Ground-state bootstrap of a soft mode with three components

On the whole of ℝ³, with ħ = 1, H = ½(p_x² + p_y² + p_z²) + V and
  V = (x² + y² + z²) + (x² + y² + z²)² + 0.5(x²y² + x²z² + y²z²) + 0.5(x² + y² + z²)³ − (xy + yz + xz).
Bound the ground energy E₀ on both sides.

Bounds, including derived ones, are rounded outwards (lower ones down, upper ones up). Widths, growth factors and percentages come from the printed numbers, and keep two significant digits.

Expanded, V = 0.5x⁶ + 1.5x⁴y² + 1.5x⁴z² + 1.5x²y⁴ + 3x²y²z² + 1.5x²z⁴ + 0.5y⁶ + 1.5y⁴z² + 1.5y²z⁴ + 0.5z⁶ + x⁴ + 2.5x²y² + 2.5x²z² + y⁴ + 2.5y²z² + z⁴ + x² − xy − xz + y² − yz + z². The ground state is invariant under (x, y, z) → (−x, −y, −z), (y, z) → (z, y) and (x, y) → (y, x). The partial derivatives of V are
  V_x = 3x⁵ + 6x³y² + 6x³z² + 3xy⁴ + 6xy²z² + 3xz⁴ + 4x³ + 5xy² + 5xz² + 2x − y − z
  V_y = 3x⁴y + 6x²y³ + 6x²yz² + 3y⁵ + 6y³z² + 3yz⁴ + 5x²y + 4y³ + 5yz² − x + 2y − z
  V_z = 3x⁴z + 6x²y²z + 6x²z³ + 3y⁴z + 6y²z³ + 3z⁵ + 5x²z + 5y²z + 4z³ − x − y + 2z
Stationarity, ⟨[H, O]⟩ = 0, gives
  O = xp_x: ⟨p_x²⟩ = 3⟨x⁶⟩ + 6⟨x⁴y²⟩ + 6⟨x⁴z²⟩ + 3⟨x²y⁴⟩ + 6⟨x²y²z²⟩ + 3⟨x²z⁴⟩ + 4⟨x⁴⟩ + 5⟨x²y²⟩ + 5⟨x²z²⟩ + 2⟨x²⟩ − ⟨xy⟩ − ⟨xz⟩
So E₀ = ⟨ε⟩, with ε = 2x⁶ + 6x⁴y² + 6x⁴z² + 6x²y⁴ + 12x²y²z² + 6x²z⁴ + 2y⁶ + 6y⁴z² + 6y²z⁴ + 2z⁶ + 3x⁴ + 7.5x²y² + 7.5x²z² + 3y⁴ + 7.5y²z² + 3z⁴ + 2x² − 2xy − 2xz + 2y² − 2yz + 2z².

Every state has ⟨O†O⟩ ≥ 0, and the ground state also has ⟨O†[H, O]⟩ ≥ 0, as O cannot lower its energy.

Give weight 1 to x, y and z and weight 3 to each momentum. Both conditions, for all O up to a total weight, and stationarity, for products of two such O, form a semidefinite program in the moments. Its least and greatest ⟨H⟩ bound E₀, and its duals are checked exactly. The width between the bounds is relative to the zero-point energy, E₀ − min V ≈ 3.39.

constraints | free moments | lower | upper | width | seconds
⟨V⟩ with position moments only | 13 | −0.0001 | none | — | 0.05
weight 3, without ⟨O†[H, O]⟩ ≥ 0 | 13 | 3.360 | none | — | 0.06
weight 3 (23 operators) | 17 | 3.360 | 3.71 | 0.10 | 0.1
weight 4 (47 operators) | 38 | 3.378 | 3.3925 | 0.0043 | 0.5
weight 5 (86 operators) | 67 | 3.38940 | 3.389772 | 1.1×10⁻⁴ | 2
weight 6 (150 operators) | 107 | 3.3896764 | 3.3896829 | 1.9×10⁻⁶ | 12
weight 7 (249 operators) | 170 | 3.38968003 | 3.38968005 | 5.9×10⁻⁹ | 58

Trial states give E₀ ≤ 3.424 (Hartree product) and E₀ ≤ 3.38968005 (24 oscillator states a variable). The bootstrap's upper bound passes the first at weight 4.

With constraints left out at weight 4, each bound's distance from the opposite end of the best interval, [3.38968003, 3.38968005], grows by the factor in brackets:

restriction | lower | upper
momenta appear in no product | 3.360 (×2.5) | 3.70 (×110)
no O above weight 3 mixes variables | 3.360 (×2.5) | 3.69 (×110)
no O above weight 3 mixes three variables | 3.378 (×1.0) | 3.3935 (×1.4)
⟨O†[H, O]⟩ ≥ 0 only to weight 3, stationarity kept | 3.362 (×2.4) | 3.3925 (×1.0)
⟨O†O⟩ only to weight 3 | 3.360 (×2.5) | 3.71 (×110)

The same constraints bound other means. The further columns are uncertified.

mean of | certified at weight 4 | a loose optimum at weight 3, without ⟨O†[H, O]⟩ ≥ 0 | Hartree product state
x² | [0.1746, 0.1769] | 0.1761 | 0.17
xy | [0.0093, 0.0108] | 0.0094 | 0 within 10⁻⁴
x⁴ | [0.0866, 0.0906] | 0.09381 | 0.084
p_x² | [1.4415, 1.4506] | 1.43 | 1.46

The loose optimum has ⟨x⁴⟩/⟨x²⟩² = 3.03, while the true ratio is in [2.76, 2.98]. The covariance of x and y is in [0.0093, 0.0108], so they are correlated. A Gaussian with variances 0.17, 0.17 and 0.17 gives E₀ ≤ 3.4507, above the best upper bound by 1.8% of the zero-point energy.